Entropy of a five-state model with exclusions on the square lattice

Each site of the infinite square lattice is in one of the states a, b, c, d, e. Nearest neighbours must form one of the pairs ab, ac, ad, be, ce, in either order. All allowed configurations have weight 1. Bound κ = lim Z^(1/N), where Z sums these weights on a rectangle of N sites with free boundaries. The entropy per site is ln κ.

Bounds are rounded outwards (lower ones down, upper ones up), and the gaps between them come from the printed numbers.

Let λₙ and μₙ be the growth factors of Z per row on an open strip and on a cylinder, with rows of n sites. Building Z column by column instead uses a matrix S that is symmetric, because the weights are mirror symmetric. Rayleigh's principle for S, with half of a strip as trial vector, gives κ^(n−m) ≥ λₙ/λₘ for odd m < n, and tr Sⁿ gives κⁿ ≤ μₙ for even n (Calkin–Wilf).

Each growth factor is the top eigenvalue of a transfer matrix T. Rows equivalent under spatial symmetry or exchanging b with c form one class, as do those joined by a slash, which continue alike. Entry (i, j) sums the weights of all rows of class j that can follow one of class i. Rows that are forbidden, or that nothing can follow, are left out.

Strip of 1, on a, b, d, e: T = [0 2 1 0; 1 0 0 1; 1 0 0 0; 0 2 0 0] has the characteristic factor x⁴ − 5x² + 2, so λ₁ ≈ 2.1358.
Strip of 2, on ab, ad, be: T = [2 1 2; 2 1 0; 2 0 2] has the characteristic factor x³ − 5x² + 2x + 4, so λ₂ ≈ 4.3234. Closing it changes nothing, so μ₂ = λ₂.
Strip of 3, on aba, abe, ada, bab/bac, bad, beb/bec, dad, ebe: T = [0 0 0 4 4 4 1 0; 0 0 0 4 2 4 0 0; 0 0 0 4 4 0 1 0; 2 4 1 0 0 0 0 2; 2 2 1 0 0 0 0 0; 2 4 0 0 0 0 0 2; 2 0 1 0 0 0 0 0; 0 0 0 4 0 4 0 0] maps (47, 40, 30, 40, 23, 37, 14, 35) to (414, 354, 266, 354, 204, 324, 124, 308), so 324/37 ≤ λ₃ ≤ 204/23. Numerically, λ₃ ≈ 8.8234.
Strip of 4, on abab/abac, abad, abeb/abec, adab, adad, babe/bace, bebe/bece, dabe: T = [4 2 4 2 1 4 4 2; 4 2 4 2 1 0 0 0; 4 2 4 0 0 4 4 2; 4 2 0 2 1 4 0 2; 4 2 0 2 1 0 0 0; 4 0 4 2 0 4 4 0; 4 0 4 0 0 4 4 0; 4 0 4 2 0 0 0 0] maps (24, 14, 22, 15, 9, 21, 19, 12) to (435, 251, 396, 271, 163, 374, 344, 214), so 374/21 ≤ λ₄ ≤ 435/24. Numerically, λ₄ ≈ 18.009.
Cylinder of 4, on abab/abac, abad, abeb/abec, adad, bebe/bece: T = [4 4 8 1 4; 4 4 4 1 0; 4 2 8 0 4; 4 4 0 1 0; 4 0 8 0 4] maps (33, 20, 30, 13, 28) to (577, 345, 524, 225, 484), so 345/20 ≤ μ₄ ≤ 577/33. Numerically, μ₄ ≈ 17.415.

Each eigenvalue lies between a Rayleigh quotient and the largest ratio (Tv)ᵢ/vᵢ of a positive vector (Collatz–Wielandt), and what follows uses those enclosures unrounded, or the exact values. The table takes the best m, and gives the least gap so far in ln κ over the entropy, Δ ≈ 0.714 per site.
n | m | κ ≥ | κ ≤ | gap/Δ | time
2 | 1 | 2.0242 | 2.0793 | 3.8% | <0.01 s
3 | 1 | 2.0325 | – | 3.2% | <0.01 s
4 | 3 | 2.0409 | 2.0429 | 0.14% | <0.01 s
5 | 3 | 2.0412 | – | 0.12% | <0.01 s
6 | 5 | 2.04163 | 2.04175 | 0.0082% | 0.3 s
7 | 5 | 2.041650 | – | 0.0069% | 0.4 s
8 | 7 | 2.0416809 | 2.0416892 | 0.00057% | 13 s

Parity matters here: μ₃ = 0. The trial vector may also weight the states a, b, c, d, e along each side of the strip: (10, 12, 12, 7, 9) lifts √(λ₃/λ₁) from 2.032547 to 2.041626, and (10, 30, 3, 10, 9) lifts √(λ₅/λ₃) from 2.0412537 to 2.0416817.

Altogether 2.0416817 ≤ κ ≤ 2.0416892, so 0.7137738 ≤ ln κ ≤ 0.7137776. With activities exp(∓0.005) for state a, μ₈ gives κ ≤ 2.0386839 and κ ≤ 2.0447090. By convexity, with κ ≥ 2.0416817, its share ρ of the sites obeys 0.2938 ≤ ρ ≤ 0.2964.